The ground-state spin of Cr₈Mn₆ as a triakis octahedron

Sites 1, 3, 5, 7, 9, 11, 13, 14 are Cr³⁺ (s = 3/2); sites 2, 4, 6, 8, 10, 12 are Mn²⁺ (s = 5/2). H = Σ J Sᵢ·Sⱼ over 36 bonds (model values, cm⁻¹):
J = 4 on the path 1–2–…–13, 1–4, 1–12, 2–7, 2–14, 3–6, 4–13, 5–10, 6–9, 8–11, 8–14, 10–13, 12–14
J = 1 on 2–4, 2–6, 2–8, 2–12, 4–6, 4–10, 4–12, 6–8, 6–10, 8–10, 8–12, 10–12
Without diagonalizing, which total spin from 0 to 27 has the least energy E(S)? M is the total Sᶻ.

Bounds, including those in the coupled state's steps, are rounded outwards (lower ones down, upper ones up). Differences and the percentage come from the printed bounds.

Lieb–Mattis fails on the loop 1–2–4–1, with its 3 antiferromagnetic bonds. A best collinear state turns 2, 4, 6, 8, 10, 12 down and frustrates 12 bonds, for an energy −435 + 2×75 = −285 and |M| = 3.

S(A) sums the spins on the sites A, and a ⊗ b → c gives the sizes of two spins and of their sum. In a coupled state Sᵢ acts as gᵢS(A) (projection theorem), with g = 1 at first. Joining A to B adds the energy K times the product S(A)·S(B), where K = Σ J gᵢgⱼ over the bonds between them:
  Align S(2,4,12) to 15/2: g = 1/3, inner bonds 3×1×6.25 = 18.75.
  Align S(3,5,7,9) to 6: g = 1/4.
  Align S(11,13) to 3: g = 1/2.
  S₁ with S(2,4,12), 3/2 ⊗ 15/2 → 6: product (42 − 3.75 − 63.75)/2 = −12.75, K = 3×4×(1/3) = 4, energy −51; g scales by (3.75 − 12.75)/42 = −3/14 and 17/14.
  S(1,2,4,12) with S₈, 6 ⊗ 5/2 → 17/2: product (80.75 − 42 − 8.75)/2 = 15, K = 2×1×(17/42) = 17/21, energy 85/7; g scales by (42 + 15)/80.75 = 12/17 and 5/17.
  S(1,2,4,8,12) with S₁₄, 17/2 ⊗ 3/2 → 7: product (56 − 80.75 − 3.75)/2 = −14.25, K = 2×4×(2/7) + 4×(5/17) = 412/119, energy −5871/119; g scales by (80.75 − 14.25)/56 = 19/16 and −3/16.
  S(1,2,4,8,12,14) with S₁₀, 7 ⊗ 5/2 → 19/2: product (99.75 − 56 − 8.75)/2 = 17.5, K = 2×1×(19/56) + 1×(95/272) = 1957/1904, energy 9785/544; g scales by (56 + 17.5)/99.75 = 14/19 and 5/19.
  S(1,2,4,8,10,12,14) with S(11,13), 19/2 ⊗ 3 → 13/2: product (48.75 − 99.75 − 12)/2 = −31.5, K = 3×4×(1/4)×(1/2) + 4×(35/136)×(1/2) + 2×4×(5/19)×(1/2) = 3963/1292, energy < −96.621; g scales by (99.75 − 31.5)/48.75 = 7/5 and −2/5.
  S(1,2,4,8,10…14) with S₆, 13/2 ⊗ 5/2 → 9: product (90 − 48.75 − 8.75)/2 = 16.25, K = 2×1×(7/20) + 1×(49/136) + 1×(7/19) < 1.42872, energy < 23.217; g scales by (48.75 + 16.25)/90 = 13/18 and 5/18.
  S(1,2,4,6,8,10…14) with S(3,5,7,9), 9 ⊗ 6 → 3: product (12 − 90 − 42)/2 = −60, K = 4×4×(1/4)×(91/360) + 4×4×(1/4)×(5/18) + 2×4×(1/4)×(637/2448) + 2×4×(1/4)×(91/342) > 3.17481, energy < −190.488.
So min E ≤ 18.75 − 51 + 85/7 − 5871/119 + 9785/544 − 96.621 + 23.217 − 190.488 < −315.34, with S = 3. A matrix-product state certifies E(3) ≤ −328.38. Any sector with a lower bound above that is out.

Split H − (82/3)M into solvable pieces and their symmetry images, whose minima add up to a lower bound. M′ is a piece's own M:
  (26/9) S₂·S(1,7) − (65/9)M′ is least at 5/2 ⊗ 3 → 3/2: (26/9)×(−17/2) − (65/9)×(3/2) = −637/18 [12 images]
  (1/4) S(1,2,4,12)² − 2M′ is least at spin 3: (1/4)×12 − 2×3 = −3 [8 images]
  (11/36) S(1,3)·S(2,4) − (11/9)M′ is least at 3 ⊗ 5 → 3: (11/36)×(−15) − (11/9)×3 = −33/4 [12 images]
Bonds in several pieces get their full J: 26/9 + 1/2 + 2×11/36 = 4 on 1–2; 2×1/2 = 1 on 2–4 (and bonds equivalent by symmetry). The pieces' fields total 3×65/9 + 2 + 3×11/9 = 82/3 on 1, 3, 5, 7, 9, 11, 13, 14; 2×65/9 + 4×2 + 4×11/9 = 82/3 on 2, 4, 6, 8, 10, 12. Subtract the squares' s(s+1) terms, 60. The sum is −12×637/18 − 8×3 − 12×33/4 − 60 = −1823/3, so at M = S, E(S) ≥ −1823/3 + (82/3)S. That reaches −328.38 at S ≈ 10.22, and excludes S ≥ 11.

A moment bound minimizes ⟨H⟩ requiring only ⟨O†O⟩ ≥ 0 for spin polynomials O of a given degree (at degree 3, scalars and vectors on connected sites), and that S² acts as S(S+1) in the moments used. Optimality adds two facts about a sector's lowest state: ⟨[H, Sᵢ·Sⱼ×Sₖ]⟩ = 0, and ⟨[O, [H, O]]⟩ ≥ 0 for O = Σ c Sᵢ·Sⱼ. Certified bounds on E(S) (costs are for S = 3), with a dash where one wasn't run:
S | multiplets | degree 1 (7 moments, <0.1 s) ≥ | degree 2 (145, 0.2 s) ≥ | + optimality (145, 0.5 s) ≥ | + degree 3 (1394, 12 s) ≥ | trial ≤
0 | 3,914,821 | −417.44 | −306.36 | – | – | –
1 | 1.1×10⁷ | −435.11 | −314.43 | – | – | –
2 | 1.8×10⁷ | −444.01 | −322.07 | −321.97 | −320.65 | −320.16
3 | 2.2×10⁷ | −438.01 | −329.14 | −329.08 | −328.44 | −328.38
4 | 2.5×10⁷ | −430.01 | −321.37 | −321.05 | −320.07 | −319.85
5 | 2.6×10⁷ | −420.01 | −311.10 | – | – | –
6 | 2.5×10⁷ | −408.01 | −298.75 | – | – | –
7 | 2.3×10⁷ | −394.01 | −284.31 | – | – | –
8 | 2.0×10⁷ | −378.01 | −267.80 | – | – | –
9 | 1.6×10⁷ | −360.01 | −249.21 | – | – | –
10 | 1.2×10⁷ | −340.01 | −228.53 | – | – | –
The spins not listed are already excluded.

Degree 1 removes none; degree 2 removes S = 0, 1, 2 and 4 to 10. E(3) is enclosed to 0.06 cm⁻¹ (0.018% of 328.38). So the ground state has S = 3, as the collinear state suggests. The lowest level of another spin lies between −320.65 + 328.38 = 7.73 and −320.16 + 328.44 = 8.28 cm⁻¹ higher.

Uncertified mean ⟨Sᶻᵢ⟩ at M = S = 3 in the last relaxation (trial state in brackets): −1.07 (−1.07) on {1,3,5,7,9,11,13,14}, 1.93 (1.93) on {2,4,6,8,10,12}. Over all sites they add up to M, apart from rounding.